A dilute three-dimensional Bose gas with one repulsive step

Spinless bosons fill space, with ħ = mass = 1 and a pair potential v(r) that is 2.25 up to r = 1 and 0 beyond. We bound the ground-state energy per particle, e, in the thermodynamic limit, at the densities n = 0.0001, n = 2×10⁻⁷, n = 10⁻⁹ and n = 5×10⁻²⁰.

Bounds on e are rounded outwards (lower ones down, upper ones up), and the gaps between them come from the printed numbers. Each k² is rounded down.

Solve ∇²f = vf outwards, with sinh(κr)/r and cosh(κr)/r, κ = √v: κ = 1.5 gives f′/f = 0.6572 at r = 1. Matching 1 − a/r gives the scattering length a = 0.6572/1.6572 = 0.3966. Energies marked * are in units of the dilute limit, 2πna. The mean field would give e* ≤ 1.892.

Dyson's lemma. If −∇²f + vf = k²f has f > 0 and f′ ≥ 0 up to R, then integrating along rays in the other particles' Voronoi cells gives H ≥ k²X/2, where X counts the particles with a neighbour within R. The others form a packing, so their share is at most √2/(nR³) (Hales), and e ≥ k²(1 − share)/2.

From above, take such an f with f′(b) just above 0, scaled to 1 from b on. Its product over pairs has e = (n/2)∫g(v − ½∇²ln f) (Jackson–Feenberg). The bracket is nonnegative, and as f ≤ 1 the pair distribution obeys g ≤ f²/(1 − h)², with h = n∫(1 − f²). So e ≤ e₂/(1 − h)², where e₂ = (n/2)∫(f′² + vf²).

Quantity | n = 0.0001 | n = 2×10⁻⁷ | n = 10⁻⁹ | n = 5×10⁻²⁰
na³ | 6.24×10⁻⁶ | 1.25×10⁻⁸ | 6.24×10⁻¹¹ | 3.12×10⁻²¹
R | 30 | 230 | 1300 | 4.1×10⁶
k² | 0.0000451 | 9.8×10⁻⁸ | 5.41×10⁻¹⁰ | 1.72×10⁻²⁰
packed share | 0.524 | 0.581 | 0.644 | 0.410
e* ≥ | 0.0430 | 0.0411 | 0.0386 | 0.0407
b | 10 | 80 | 500 | 1.5×10⁶
h | 0.0102 | 0.00128 | 0.000249 | 1.12×10⁻⁷
e₂* | 1.0495 | 1.0060 | 1.0010 | 1.0000
e* ≤ | 1.0713 | 1.0086 | 1.0015 | 1.0001

Cells (Lieb–Yngvason). In Neumann cells of side ℓ, keep a share η of the kinetic energy, with gap Δ = ηπ²/(2ℓ²), and turn the rest into UX, with U = (1 − η)k²/2. In the constant state |0⟩ of p particles, let q be the chance that a pair is within R, and q₀ ≤ 1 its value without walls. Then ⟨X⟩ ≥ x = p(q/q₀)(1 − (1 − q₀)^(p−1)), and counting pairs gives ⟨X²⟩/⟨X⟩ ≤ w = min(p, p(p − 1)q[2 + (p − 2)(4q₀ + (p − 3)q)]/x). Since X ≥ X|0⟩⟨0|X/⟨X⟩, the cell's energy Eₚ is at least the smaller root of E² − (Δ + Uw)E + ΔUx, and E₁ = 0. If Eₚ ≥ μp − c up to a p at which Eₚ ≥ μp, superadditivity extends that to all p, and e ≥ μ − c/(nℓ³). The tables show a few p, and their x, w and Eₚ* use unrounded inputs.

n = 0.0001: ℓ = 27, R = 12, k² = 0.000731 and η = 0.27 give Δ* = 7.33, U* = 1.07 and q = 0.2103. Take μ* = 0.3451.
p | 2 | 4 | 6
x | 0.4207 | 1.710 | 3.085
w | 2.000 | 4.000 | 6.000
Eₚ* | 0.3625 | 1.302 | 2.073
Eₚ* − μ*p | −0.3277 | −0.0784 | 0.0024
The worst of all p ≤ 6 is p = 1, so e* ≥ 0.3451 − 0.3451/1.9683, which certifies 0.169.

n = 2×10⁻⁷: ℓ = 270, R = 67, k² = 0.00000399 and η = 0.22 give Δ* = 29.9, U* = 3.12 and q = 0.04760. Take μ* = 0.6261.
p | 2 | 3 | 10 | 17
x | 0.09521 | 0.2765 | 3.337 | 8.256
w | 2.000 | 2.331 | 8.621 | 17.00
Eₚ* | 0.2476 | 0.7077 | 6.146 | 10.65
Eₚ* − μ*p | −1.0046 | −1.1706 | −0.115 | 0.0063
The worst of all p ≤ 17 is p = 3, so e* ≥ 0.6261 − 1.1706/3.9366, which certifies 0.328.

n = 10⁻⁹: ℓ = 2100, R = 330, k² = 3.31×10⁻⁸ and η = 0.16 give Δ* = 71.8, U* = 5.58 and q = 0.01353. Take μ* = 0.9150.
p | 2 | 4 | 9 | 17 | 25
x | 0.02706 | 0.1598 | 0.9206 | 3.264 | 6.768
w | 2.000 | 2.193 | 3.200 | 6.559 | 12.41
Eₚ* | 0.1309 | 0.7687 | 4.323 | 13.83 | 22.97
Eₚ* − μ*p | −1.6991 | −2.8913 | −3.912 | −1.725 | 0.095
The worst of all p ≤ 25 is p = 9, so e* ≥ 0.9150 − 3.912/9.261, which certifies 0.492.

n = 5×10⁻²⁰: ℓ = 1.5×10⁷, R = 460000, k² = 1.22×10⁻¹⁷ and η = 0.024 give Δ* = 4220, U* = 47.8 and q = 0.0001167. Take μ* = 1.806.
p | 2 | 84 | 169 | 428 | 686
x | 0.0002334 | 0.8095 | 3.280 | 20.78 | 52.63
w | 2.000 | 2.829 | 5.369 | 23.94 | 59.22
Eₚ* | 0.01091 | 37.81 | 153.0 | 949.6 | 2179
Eₚ* − μ*p | −3.60109 | −113.894 | −152.214 | 176.632 | 940.084
The worst of all p ≤ 686 is p = 169, so e* ≥ 1.806 − 152.214/168.75, which certifies 0.903.

Result | n = 0.0001 | n = 2×10⁻⁷ | n = 10⁻⁹ | n = 5×10⁻²⁰
e* ≥, cells reoptimized for Temple's Ux(Δ − Uw)/(Δ − Ux) | 0.158 | 0.297 | 0.474 | 0.903
best gap/upper bound | 84% | 67% | 51% | 9.7%